A particle in a wavy disc with the harmonics 3, 4 and 5

A hard wall follows (ρ cos t, ρ sin t), with ρ = 1 + 0.05 cos 3t − 0.1 cos 4t + 0.05 cos 5t. Bound the lowest eigenvalue λ of the continuum −∇² inside.

Bounds, including those on the sums u and v, are rounded outwards (lower ones down, upper ones up). Percentages come from the printed bounds.

The area is 1.0075π, so Faber–Krahn gives λ ≥ 5.740. In polar coordinates, these two sums solve −∇²ψ = k²ψ exactly, for k = 2.41 and 2.53:

u = J₀(2.41r) + 0.05 J₁(2.41r) cos θ + 0.01 J₂(2.41r) cos 2θ + 0.23 J₃(2.41r) cos 3θ − 1.9 J₄(2.41r) cos 4θ + 3.5 J₅(2.41r) cos 5θ + 2.4 J₆(2.41r) cos 6θ + 20 J₇(2.41r) cos 7θ − 250 J₈(2.41r) cos 8θ
v = J₀(2.53r) + 0.13 J₁(2.53r) cos θ − 0.04 J₂(2.53r) cos 2θ + 0.35 J₃(2.53r) cos 3θ − 1.7 J₄(2.53r) cos 4θ + 2.4 J₅(2.53r) cos 5θ + 2.2 J₆(2.53r) cos 6θ + 14 J₇(2.53r) cos 7θ − 150 J₈(2.53r) cos 8θ

Along the part of the wall that symmetry doesn't repeat, with each term rounded to three decimals and left out if that gives zero:

t | r | u on the wall | v on the wall
0° | 1.000 | −0.003 + 0.026 + 0.004 + 0.046 − 0.124 + 0.058 + 0.008 + 0.012 − 0.023 = 0.004 | −0.063 + 0.064 − 0.018 + 0.078 − 0.131 + 0.049 + 0.010 + 0.012 − 0.020 = −0.019
15° | 0.998 | −0.001 + 0.025 + 0.004 + 0.032 − 0.062 + 0.015 − 0.003 + 0.012 = 0.022 | −0.061 + 0.062 − 0.016 + 0.055 − 0.065 + 0.013 − 0.003 + 0.010 = −0.005
30° | 1.007 | −0.011 + 0.022 + 0.002 + 0.063 − 0.052 − 0.009 − 0.011 + 0.012 = 0.016 | −0.071 + 0.055 − 0.009 + 0.067 − 0.044 − 0.010 − 0.011 + 0.011 = −0.012
45° | 1.029 | −0.039 + 0.018 − 0.035 + 0.137 − 0.047 + 0.010 − 0.029 = 0.015 | −0.099 + 0.043 − 0.058 + 0.144 − 0.040 + 0.010 − 0.025 = −0.025
60° | 1.025 | −0.033 + 0.013 − 0.002 − 0.049 + 0.067 + 0.032 + 0.009 + 0.007 + 0.014 = 0.058 | −0.094 + 0.031 + 0.009 − 0.082 + 0.071 + 0.028 + 0.011 + 0.007 + 0.012 = −0.007
75° | 0.963 | 0.044 + 0.007 − 0.004 − 0.030 − 0.054 + 0.047 − 0.009 + 0.009 = 0.010 | −0.016 + 0.017 + 0.015 − 0.051 − 0.058 + 0.040 − 0.009 + 0.008 = −0.054
90° | 0.900 | 0.128 − 0.004 − 0.086 − 0.005 − 0.010 = 0.023 | 0.068 + 0.016 − 0.091 − 0.006 − 0.009 = −0.022
105° | 0.937 | 0.078 − 0.007 − 0.004 + 0.028 − 0.050 − 0.042 + 0.008 + 0.007 = 0.018 | 0.018 − 0.018 + 0.015 + 0.048 − 0.052 − 0.036 + 0.007 + 0.006 = −0.012
120° | 1.075 | −0.092 − 0.012 − 0.002 + 0.054 + 0.079 − 0.040 + 0.012 − 0.010 + 0.020 = 0.009 | −0.151 − 0.028 + 0.009 + 0.090 + 0.083 − 0.034 + 0.015 − 0.009 + 0.018 = −0.007
135° | 1.171 | −0.194 − 0.014 + 0.045 + 0.208 + 0.082 − 0.024 − 0.078 = 0.025 | −0.247 − 0.032 + 0.075 + 0.216 + 0.069 − 0.023 − 0.067 = −0.009
150° | 1.093 | −0.113 − 0.020 + 0.002 + 0.083 + 0.075 − 0.014 + 0.019 + 0.023 = 0.055 | −0.171 − 0.047 − 0.010 + 0.087 + 0.063 − 0.016 + 0.018 + 0.020 = −0.056
165° | 0.902 | 0.125 − 0.027 + 0.003 − 0.026 − 0.043 − 0.009 + 0.002 + 0.005 = 0.030 | 0.066 − 0.068 − 0.014 − 0.044 − 0.046 − 0.008 + 0.002 + 0.005 = −0.107
180° | 0.800 | 0.266 − 0.029 + 0.003 − 0.027 − 0.057 − 0.021 + 0.002 − 0.003 − 0.004 = 0.130 | 0.210 − 0.075 − 0.014 − 0.046 − 0.060 − 0.018 + 0.003 − 0.003 − 0.004 = −0.007

A fine grid with a bound on the second derivative proves u ≥ 0.0040 and v ≤ −0.0029 on the whole wall. As v(0) = 1, a nodal domain of v lies inside, so λ ≤ 2.53² = 6.4009. If u were negative somewhere inside, that nodal domain would have the level 2.41², and so by Faber–Krahn an area of at least 0.9957π. For r ≤ 0.15, |Jₘ(x)| ≤ (x/2)ᵐ/m! gives u ≥ J₀(0.3615) − 0.010 > 0. The remaining area 0.985π is too small. So u is positive, and by Barta λ ≥ 2.41² = 5.8081. Linear programs for the coefficients, which must leave a margin for the gaps in the grid, give:

highest order | lower | upper | gap/upper | time
0 | 4.21 | 9.04 | 53% | 0.2 s
1 | 4.75 | 7.15 | 34% | 0.5 s
2 | 4.75 | 7.10 | 33% | 0.4 s
4 | 5.45 | 6.70 | 19% | 0.5 s
7 | 5.77 | 6.44 | 10% | 0.8 s
11 | 5.94 | 6.27 | 5.3% | 1.2 s
17 | 6.04 | 6.17 | 2.1% | 1.7 s

The best lower bound, 6.04, beats Faber–Krahn by 5.2%.